Consistent marginals for the spin-(½, 1) XX chain with single-ion anisotropy

Each cell n ∈ ℤ has spins aₙ and bₙ of lengths ½ and 1 (ħ = 1), and

H = Σₙ [aˣₙbˣₙ + aʸₙbʸₙ + bˣₙaˣₙ₊₁ + bʸₙaʸₙ₊₁ + 0.25 (bᶻₙ)²].

Bound the ground-state energy per cell, e, by requiring a cluster's density matrix to look translation invariant.

Gaps and percentages come from the printed, rounded numbers, unless stated otherwise.

On the consecutive sites b₁, a₂, b₂, a₃, b₃ (written b₁…b₃), sharing each term equally among its copies gives

K = (1/2) (aˣ₂bˣ₂ + aʸ₂bʸ₂ + aˣ₃bˣ₃ + aʸ₃bʸ₃ + bˣ₁aˣ₂ + bʸ₁aʸ₂ + bˣ₂aˣ₃ + bʸ₂aʸ₃) + (1/12) [(bᶻ₁)² + (bᶻ₂)² + (bᶻ₃)²],

whose translates add up to H. The lowest sectors of K begin at −1.1071 for total Sᶻ = 0 (26 states), −1.047 for ±1 (22) and −0.850 for ±2 (13). So e ≥ −1.1071 (bounds are verified and rounded outwards). Averaged over translations, the true state has the same reduced density matrix (marginal) on b₁a₂b₂ and b₂a₃b₃, and minimizing ⟨K⟩ under that condition raises the bound to −1.0920. To see what matters, each row below requires one more operator to have the same mean on all its copies in the cluster. Each was picked for its gain and simplicity, from up to 13 tried at that step.

operator | copies' means in the previous optimal density matrix | e ≥ | part of the full gain so far | lost if only this row is dropped (from unrounded values)
bˣₙaˣₙ₊₁(bᶻₙ₊₁)² + bʸₙaʸₙ₊₁(bᶻₙ₊₁)² | −0.24, −0.12 | −1.0966 | 70% | under 0.1%
aˣₙbˣₙ + aʸₙbʸₙ | −0.582, −0.619 | −1.0946 | 83% | 2%
(bᶻₙ)² | 0.340, 0.394, 0.380 | −1.0925 | 97% | 14%
bˣₙaˣₙ₊₁ + bʸₙaʸₙ₊₁ | −0.590, −0.585 | −1.0922 | 99% | 2%

The multipliers of these conditions add terms that cancel between translates. Rounded, they give the certificate

K′ = 0.6 (aˣ₂bˣ₂ + aʸ₂bʸ₂) + 0.4 (aˣ₃bˣ₃ + aʸ₃bʸ₃) + 0.4 (bˣ₁aˣ₂ + bʸ₁aʸ₂) + 0.6 (bˣ₂aˣ₃ + bʸ₂aʸ₃) + 0.25 (bᶻ₂)².

The multiplier of bˣₙaˣₙ₊₁(bᶻₙ₊₁)² + bʸₙaʸₙ₊₁(bᶻₙ₊₁)² rounds to zero. The lowest sectors of K′ begin at −1.09254 for total Sᶻ = 0, −1.058 for ±1 and −0.921 for ±2. So e ≥ −1.0926. The last row's −1.0922 uses the multipliers before rounding, and the full −1.0920 uses all the conditions, in separate certificates.

Matrix-product states of bond dimension χ give e ≤ −1.035 (χ = 2), −1.047 (χ = 4) and −1.049 (χ = 8 to 32). The best product state found has −0.883, so the correlation energy is about 0.166. The table's three lower bounds impose no condition, equal means for the terms of H, and equal marginals. The gap from the third to −1.049 is given relative to the correlation energy.

best cluster tried of each length | states | no condition | terms of H | marginals | gap | time
b₁a₂b₂ | 18 | −1.127 | −1.127 | −1.127 | 47% | 0.04 s
a₁…b₂ | 36 | −1.162 | −1.127 | −1.127 | 47% | 0.06 s
b₁…b₃ | 108 | −1.1071 | −1.0923 | −1.0920 | 26% | 0.1 s
a₁…b₃ | 216 | −1.103 | −1.078 | −1.077 | 17% | 0.2 s
b₁…b₄ | 648 | −1.080 | −1.069 | −1.069 | 12% | 1 s

Hence −1.069 ≤ e ≤ −1.049. The lower bound comes from the marginals on b₁…b₄, by a separate certificate that is not printed. On b₁…b₄, operators outside H add nothing to the digits of −1.069.

uncertified mean | optimum on 5 spins | on 7 | trial state
aˣₙbˣₙ + aʸₙbʸₙ | −0.594 | −0.584 | −0.575
bˣₙaˣₙ₊₁ + bʸₙaʸₙ₊₁ | −0.594 | −0.584 | −0.575
(bᶻₙ)² | 0.382 | 0.396 | 0.404
bˣₙaˣₙ₊₁(bᶻₙ₊₁)² + bʸₙaʸₙ₊₁(bᶻₙ₊₁)² | −0.190 | −0.201 | −0.207

The optimum has entropy under 0.01 bits on b₁…b₃ but 1.49 on b₁a₂b₂, a drop that no translation-invariant state can have. On b₁…b₄ the drop is 0.66 bits.

With coefficient g on O = (bᶻₙ)², equal marginals within a₁…b₃ and freshly optimized trial states with χ ≤ 16 give:

g | e ≥ | e ≤ | product state | gap | ⟨O⟩ at the optimum | in the trial state
0.125 | −1.128 | −1.101 | −0.939 | 17% | 0.419 | 0.431
0.25 | −1.077 | −1.049 | −0.883 | 17% | 0.394 | 0.404
0.375 | −1.029 | −1.000 | −0.830 | 17% | 0.371 | 0.378
0.5 | −0.984 | −0.955 | −0.781 | 17% | 0.350 | 0.354
0.75 | −0.902 | −0.872 | −0.693 | 17% | 0.310 | 0.311